Overlapping pair projectors on a graph of six sites and six bonds

Each site has d states, and Pᵢⱼ projects two sites on the pair state (i,j) = Σₖ|kk⟩/√d. Enclose the lowest eigenvalue E₀ of
  (a) H = −3P₁₂ − 3P₂₃ − 2P₂₄ − 4P₄₅ − 4P₄₆ − 4P₅₆, with d = 3
  (b) H = −P₁₂ − P₂₃ − 4P₂₄ − 3P₄₅ − 3P₄₆ − P₅₆, with d = 4
  (c) H = −2P₁₂ − 2P₂₃ − P₂₄ − 2P₄₅ − 2P₄₆ − 2P₅₆, with d = 5

Bounds, including intermediate ones, are rounded outwards (lower ones down, upper ones up). Percentages come from the rounded numbers as printed.

(a) Giving each term its own lowest eigenvalue, E₀ ≥ −20. Two projectors that share a site obey PP′P = P/d², so their ranges overlap by 1/d. Divide each bond's coupling into weights w for its two ends. Around one site, Σ wP is then at most the top eigenvalue of the Gram matrix with diagonal w and other entries √(ww′)/d. That matrix is diagonal plus rank one, so a number λ, no less than any w, is at least that eigenvalue if Σ w/(dλ − (d − 1)w) ≤ 1. Split −H into the left sides of
  3P₁₂ + 3P₂₃ + P₂₄ ≤ 4.21, as 3/6.63 + 3/6.63 + 1/10.63 ≤ 0.9991
  P₂₄ + 2P₄₅ + 2P₄₆ ≤ 2.91, as 1/6.73 + 2/4.73 + 2/4.73 ≤ 0.9943
  2P₄₅ + 2P₅₆ ≤ 8/3, as 2/4 + 2/4 = 1
  2P₄₆ + 2P₅₆ ≤ 8/3, as 2/4 + 2/4 = 1
So E₀ ≥ −934/75 ≥ −12.4534.

For an upper bound, take a + b + c with a = (1,2)(3,4)(5,6), b = (1,2)(3,5)(4,6), c = (1,2)(3,6)(4,5). Two such products, drawn together, form loops, and overlap by d^(loops − pairs). Pᵢⱼ multiplies that by 1 if i and j are an odd number of steps apart on a loop, by 1/d if an even number, and by 1/d² if on different loops. So
  ⟨a|H|a⟩ = −(7 + 13/9) = −76/9
  ⟨a|b⟩ = 1/3, ⟨a|H|b⟩ = −(1/3)(11 + 4/3 + 5/9) = −116/27
  ⟨a|c⟩ = 1/3, ⟨a|H|c⟩ = −(1/3)(11 + 4/3 + 5/9) = −116/27
  ⟨b|H|b⟩ = −(7 + 13/9) = −76/9
  ⟨b|c⟩ = 1/3, ⟨b|H|c⟩ = −(1/3)(11 + 4/3 + 5/9) = −116/27
  ⟨c|H|c⟩ = −(7 + 13/9) = −76/9
and ⟨H⟩ = [−76/9 + 2·(−116/27) + 2·(−116/27) − 76/9 + 2·(−116/27) − 76/9]/[1 + 2·(1/3) + 2·(1/3) + 1 + 2·(1/3) + 1] = −92/9 ≤ −10.2222.

Hence −12.4534 ≤ E₀ ≤ −10.2222, a gap of 28% of the trial energy's depth below the spectrum's mean (at −20/9). Numerically (uncertified) E₀ ≈ −11.0962, so the lower bound has 61% of the slack.

(b) Term by term, E₀ ≥ −13. Split −H into the left sides of
  P₁₂ + P₂₃ + P₂₄ ≤ 1.5, as 1/3 + 1/3 + 1/3 = 1
  3P₂₄ + (5/2)P₄₅ + (5/2)P₄₆ ≤ 4.04, as 3/7.16 + 2.5/8.66 + 2.5/8.66 ≤ 0.9964
  (1/2)P₄₅ + (1/2)P₅₆ ≤ 0.625, as 0.5/1 + 0.5/1 = 1
  (1/2)P₄₆ + (1/2)P₅₆ ≤ 0.625, as 0.5/1 + 0.5/1 = 1
So E₀ ≥ −6.79.

For an upper bound, take 3a + b + c with a = (1,3)(2,4)(5,6), b = (1,3)(2,5)(4,6), c = (1,3)(2,6)(4,5). So
  ⟨a|H|a⟩ = −(5 + 8/16) = −11/2
  ⟨a|b⟩ = 1/4, ⟨a|H|b⟩ = −(1/4)(8 + 3/4 + 2/16) = −71/32
  ⟨a|c⟩ = 1/4, ⟨a|H|c⟩ = −(1/4)(8 + 3/4 + 2/16) = −71/32
  ⟨b|H|b⟩ = −(3 + 10/16) = −29/8
  ⟨b|c⟩ = 1/4, ⟨b|H|c⟩ = −(1/4)(6 + 5/4 + 2/16) = −59/32
  ⟨c|H|c⟩ = −(3 + 10/16) = −29/8
and ⟨H⟩ = [9·(−11/2) + 6·(−71/32) + 6·(−71/32) − 29/8 + 2·(−59/32) − 29/8]/[9 + 6·(1/4) + 6·(1/4) + 1 + 2·(1/4) + 1] = −1393/232 ≤ −6.0043.

Hence −6.79 ≤ E₀ ≤ −6.0043, a gap of 15% of the trial energy's depth below the spectrum's mean (at −13/16). Numerically E₀ ≈ −6.2330, so the lower bound has 71% of the slack.

(c) Term by term, E₀ ≥ −11. Split −H into the left sides of
  2P₁₂ + 2P₂₃ + (1/2)P₂₄ ≤ 2.45, as 2/4.25 + 2/4.25 + 0.5/10.25 ≤ 0.9900
  (1/2)P₂₄ + P₄₅ + P₄₆ ≤ 1.26, as 0.5/4.3 + 1/2.3 + 1/2.3 ≤ 0.9859
  P₄₅ + P₅₆ ≤ 1.2, as 1/2 + 1/2 = 1
  P₄₆ + P₅₆ ≤ 1.2, as 1/2 + 1/2 = 1
So E₀ ≥ −6.11.

For an upper bound, take a + b + c with a = (1,2)(3,4)(5,6), b = (1,2)(3,5)(4,6), c = (1,2)(3,6)(4,5). So
  ⟨a|H|a⟩ = −(4 + 7/25) = −107/25
  ⟨a|b⟩ = 1/5, ⟨a|H|b⟩ = −(1/5)(6 + 2/5 + 3/25) = −163/125
  ⟨a|c⟩ = 1/5, ⟨a|H|c⟩ = −(1/5)(6 + 2/5 + 3/25) = −163/125
  ⟨b|H|b⟩ = −(4 + 7/25) = −107/25
  ⟨b|c⟩ = 1/5, ⟨b|H|c⟩ = −(1/5)(6 + 2/5 + 3/25) = −163/125
  ⟨c|H|c⟩ = −(4 + 7/25) = −107/25
and ⟨H⟩ = [−107/25 + 2·(−163/125) + 2·(−163/125) − 107/25 + 2·(−163/125) − 107/25]/[1 + 2·(1/5) + 2·(1/5) + 1 + 2·(1/5) + 1] = −4.92.

Hence −6.11 ≤ E₀ ≤ −4.92, a gap of 27% of the trial energy's depth below the spectrum's mean (at −11/25).